Making a bootstrap see the offset charge of two capacitively coupled Josephson junctions

Superconducting islands 1 and 2 and the ground, 0, are joined by the junctions 1–2 and 2–0 (area 0.75). A junction of the default area, 1, has capacitance C and Josephson energy 1, in units of e²/2C. A further capacitance 2C joins each of 1–0 and 2–0. H = 4(n − g)ᵀc⁻¹(n − g) + V, where c is the capacitance matrix in units of C, nⱼ = −i ∂/∂φⱼ counts Cooper pairs, with no cut-off, the offset charges are g = (0.3, 0.25), and
  V = −0.75 cos φ₂ − cos(φ₁ − φ₂).
Bound the ground energy E₀.

Bounds, including those on the charging energy, ε and the shift, are rounded outwards (lower ones down, upper ones up). Gaps and percentages come from the printed numbers.

Here c = [3, −1; −1, 3.75], so the charging energy at g = 0 is (60n₁² + 32n₁n₂ + 48n₂²)/41. With the offsets it is (300n₁² + 160n₁n₂ + 240n₂² − 220n₁ − 168n₂ + 54)/205. With uⱼ = exp(iφⱼ), n − g has the same commutators as n, so squares alone can't prove more than the ground energy at g = 0. But charges are integers, which makes each of these products P nonnegative:
  n₁(n₁ − 1), n₂(n₂ − 1), (n₁ + n₂)(n₁ + n₂ − 1), (n₁ − n₂)(n₁ − n₂ − 1)

Subtracting
  0.3n₁(n₁ − 1) + 0.3(n₁ + n₂)(n₁ + n₂ − 1)
leaves the charging energy (354n₁² + 74n₁n₂ + 357n₂² − 194n₁ − 213n₂ + 108)/410, which is at least 0.1344 for all real n. Its offset can only raise the energy, so E₀ ≥ 0.1344 + min ε, where ε is the local energy of any exp F under (354n₁² + 74n₁n₂ + 357n₂²)/410 + V. Take
  F = 0.4 cos φ₂ + 0.4 cos(φ₁ − φ₂)
  ∂₁F = −0.4 sin(φ₁ − φ₂)
  ∂₂F = −0.4 sin φ₂ + 0.4 sin(φ₁ − φ₂)
  ε = (−3976 − 2560 cos φ₁ − 8235 cos φ₂ − 7760 cos(φ₁ − φ₂) + 1428 cos 2φ₂ + 2560 cos(φ₁ − 2φ₂) + 2548 cos(2φ₁ − 2φ₂))/20500
A sum of squares proves ε ≥ −0.89, so E₀ ≥ −0.7556. With more harmonics,
  F = 0.17 cos φ₁ + 0.61 cos φ₂ + 0.45 cos(φ₁ − φ₂) − 0.03 cos 2φ₂ − 0.02 cos(φ₁ − 2φ₂) − 0.02 cos(2φ₁ − 2φ₂)
  ε = (−2750208 − 584760 cos φ₁ − 1846026 cos φ₂ + 86946 cos 2φ₁ + 249538 cos(φ₁ + φ₂) − 2149230 cos(φ₁ − φ₂) + 490637 cos 2φ₂ + 641170 cos(2φ₁ − φ₂) − 7548 cos(φ₁ + 2φ₂) + 1153860 cos(φ₁ − 2φ₂) − 261324 cos 3φ₂ + 251685 cos(2φ₁ − 2φ₂) − 337988 cos(φ₁ − 3φ₂) + 12852 cos 4φ₂ − 43112 cos(3φ₁ − 2φ₂) − 328420 cos(2φ₁ − 3φ₂) + 16248 cos(φ₁ − 4φ₂) − 229320 cos(3φ₁ − 3φ₂) + 21896 cos(2φ₁ − 4φ₂) + 15312 cos(3φ₁ − 4φ₂) + 10192 cos(4φ₁ − 4φ₂))/8200000
Now ε ≥ −0.69, so E₀ ≥ −0.5556. On the charge states (−1, 1), (0, 0), (0, 1), (1, −1), (1, 0),
  H = [486/205, −0.5, 0, 0, 0; −0.5, 54/205, −0.375, −0.5, 0; 0, −0.375, 126/205, 0, −0.5; 0, −0.5, 0, 382/205, −0.375; 0, 0, −0.5, −0.375, 134/205],
and the vector (0.19, 1, 0.72, 0.33, 0.53) gives E₀ ≤ −0.266.

Level L imposes ⟨O†O⟩ ≥ 0 on products of up to L of V's exponentials, or up to L − 1 and one charge, and ⟨O†PO⟩ ≥ 0 on products of up to L − 1. The duals are checked exactly. The gap is the distance to the best upper bound, relative to the shift E₀(g) − E₀(0) ≈ 0.104.

L | free moments | lower bound without P | with P | gap | seconds
1 | 15 | −0.67 | −0.63 | 2.6 | 0.03
2 | 67 | −0.483 | −0.385 | 0.24 | 0.1
3 | 167 | −0.4659 | −0.3627 | 0.025 | 2
4 | 315 | −0.46446 | −0.36047 | 0.0040 | 22

A trial state with all |nⱼ| ≤ 15 gives E₀ ≤ −0.36005. At g = 0, the last bound without P and a similar trial state put E₀(0) in [−0.46446, −0.46433], so the shift lies in [0.10386, 0.10441]. At level 2 the heaviest term with P is about 0.52 O†PO, with P = n₁(n₁ − 1) and O ≈ 1 + 0.3u₂ − 0.1u₂⁻¹ − 0.1u₁u₂⁻¹ − 0.2u₁⁻¹u₂, rounded to tenths and without any smaller terms.

kept at level 3 (selected cases) | lower bound | part of the full gain
no P | −0.4659 | 0%
only ⟨P⟩ ≥ 0 | −0.4406 | 24.5%
⟨O†PO⟩ with up to one exponential | −0.3770 | 86.1%
only single islands' P | −0.3831 | 80.2%
only P = n₁(n₁ − 1) | −0.4044 | 59.6%
only P = n₂(n₂ − 1) | −0.4446 | 20.6%
only P = (n₁ + n₂)(n₁ + n₂ − 1) | −0.4174 | 47.0%
everything | −0.3627 | 100%

The last optimum without P has ⟨n⟩ = g, and its least ⟨P⟩ is ⟨(n₁ + n₂)(n₁ + n₂ − 1)⟩ = −0.088, which no integer charge allows.

As the first offset varies, with the products P shifted to follow it:

g₁ | E₀, from level 3 and a trial state
0 | [−0.4396, −0.4374]
0.2 | [−0.3943, −0.3919]
0.4 | [−0.3432, −0.3393]
0.6 | [−0.3706, −0.3673]
0.8 | [−0.4278, −0.4253]